Certified correlations of the spin-½ Heisenberg period-three chain

Each cell n ∈ ℤ has spins aₙ, bₙ and cₙ of length ½ (ħ = 1), and

H = Σₙ [aₙ·bₙ + 2 bₙ·cₙ + 0.25 cₙ·aₙ₊₁].

Bound the mean of O = bₙ·cₙ, averaged over n, in every ground state, and then other correlations.

Bounds, including those on probabilities, are rounded outwards (lower ones down, upper ones up). Widths and probabilities come from the printed bounds.

The spectrum of O runs from −0.75 to 0.25. A matrix-product state of bond dimension χ = 48 has energy at most U = −1.6564 per cell. A ground state of H is a trial state for H + tΣₙO, so if that operator's energy is at least L(t), then t⟨O⟩ ≥ L(t) − U.

For t = 1, that operator is the sum of the translates of

K = a₁·b₁ + 3 b₁·c₁ + 0.25 c₁·a₂.

For total spin 0, with a₁ + b₁ of length 0 or 1, the matrix is [[−15/16, 3√3/4], [3√3/4, −19/16]]. The sectors of K begin at −(17 + 2√109)/16 ≈ −2.368 for total spin 0, −2.313 for 1 and 1.0625 for 2. So ⟨O⟩ ≥ (−2.368 + 1.6564)/1 ≥ −0.712.

For t = −0.5, take

K = (11/12) a₁·b₁ + (1/12) a₂·b₂ + 1.5 b₁·c₁ + 0.25 c₁·a₂.

The sectors of K begin at −1.364 for total spin ½, −1.217 for 3/2 and 0.6875 for 5/2. So ⟨O⟩ ≤ (−1.364 + 1.6564)/(−0.5) ≤ −0.584.

Averaged over translations, any state's density matrix on the consecutive sites a₁, b₁, c₁, a₂, b₂, c₂, a₃, b₃, c₃, a₄, b₄ (written a₁…b₄) has equal marginals on its first and last eight spins. Minimizing the energy over all such matrices, at round values of t picked with hindsight from the optimization below, gives:

t | L(t) | ⟨O⟩
−0.5 | −1.343 | ≤ −0.626
−0.2 | −1.5302 | ≤ −0.631
−0.1 | −1.5951 | ≤ −0.613
0.2 | −1.7950 | ≥ −0.693
0.5 | −2.001 | ≥ −0.690
1 | −2.353 | ≥ −0.697

With t optimized for each side, and shown rounded, the interval closes as follows. Each row rests on separate certificates, which are not printed. Widths are fractions of the operator's spectral range.

best cluster tried of each length, by L(0) | L(0) | best t (lower, upper) | ⟨O⟩ | width | time
a₁…a₂ | −1.688 | 1.18, −0.575 | −0.711 to −0.547 | 16% | 0.3 s
a₁…b₂ | −1.679 | 1.04, −0.57 | −0.709 to −0.585 | 12% | 0.05 s
a₁…c₂ | −1.679 | 1.04, −0.57 | −0.709 to −0.585 | 12% | 0.05 s
a₁…a₃ | −1.6630 | 0.463, −0.33 | −0.691 to −0.623 | 6.8% | 0.08 s
a₁…b₃ | −1.6627 | 0.45, −0.32 | −0.691 to −0.624 | 6.7% | 0.2 s
a₁…c₃ | −1.6610 | 0.39, −0.292 | −0.689 to −0.633 | 5.6% | 0.4 s
c₁…c₄ | −1.6610 | 0.39, −0.292 | −0.689 to −0.633 | 5.6% | 0.7 s
a₁…b₄ | −1.6610 | 0.38, −0.29 | −0.689 to −0.633 | 5.6% | 3 s

Without any U, a₁…b₄ allows −0.75 to 0.25; with U = −0.812 (χ = 1), −0.75 to −0.024; with U = −1.642 (χ = 2), −0.711 to −0.599; with U = −1.6549 (χ = 4), −0.692 to −0.628.

The same method bounds other means. The last two columns, from the density matrix that gives L(0) and from the trial state, are uncertified.

operator | spectral range | proved on a₁…b₄ | width | at L(0) | trial state
aₙ·bₙ | 1 | −0.332 to −0.235 | 9.7% | −0.284 | −0.280
bₙ·cₙ | 1 | −0.689 to −0.633 | 5.6% | −0.663 | −0.665
cₙ·aₙ₊₁ | 1 | −0.251 to −0.162 | 8.9% | −0.207 | −0.189
aₙ·cₙ | 1 | 0.173 to 0.217 | 4.4% | 0.197 | 0.195
bₙ·aₙ₊₁ | 1 | 0.114 to 0.167 | 5.3% | 0.142 | 0.130
cₙ·bₙ₊₁ | 1 | 0.027 to 0.087 | 6.0% | 0.057 | 0.052
aₙ·aₙ₊₁ | 1 | −0.425 to −0.340 | 8.5% | −0.392 | −0.348
bₙ·bₙ₊₁ | 1 | −0.075 to −0.012 | 6.3% | −0.043 | −0.039
cₙ·cₙ₊₁ | 1 | −0.108 to −0.034 | 7.4% | −0.070 | −0.063

These averages over n have consequences. The spins bₙ and cₙ are entangled for at least some n, as −0.633 < −0.25, the limit for separable states, and form a singlet with mean probability 88.3 to 93.9%. The spins aₙ and aₙ₊₁ are entangled for at least some n, as −0.34 < −0.25, and form a singlet with mean probability 59.0 to 67.5%.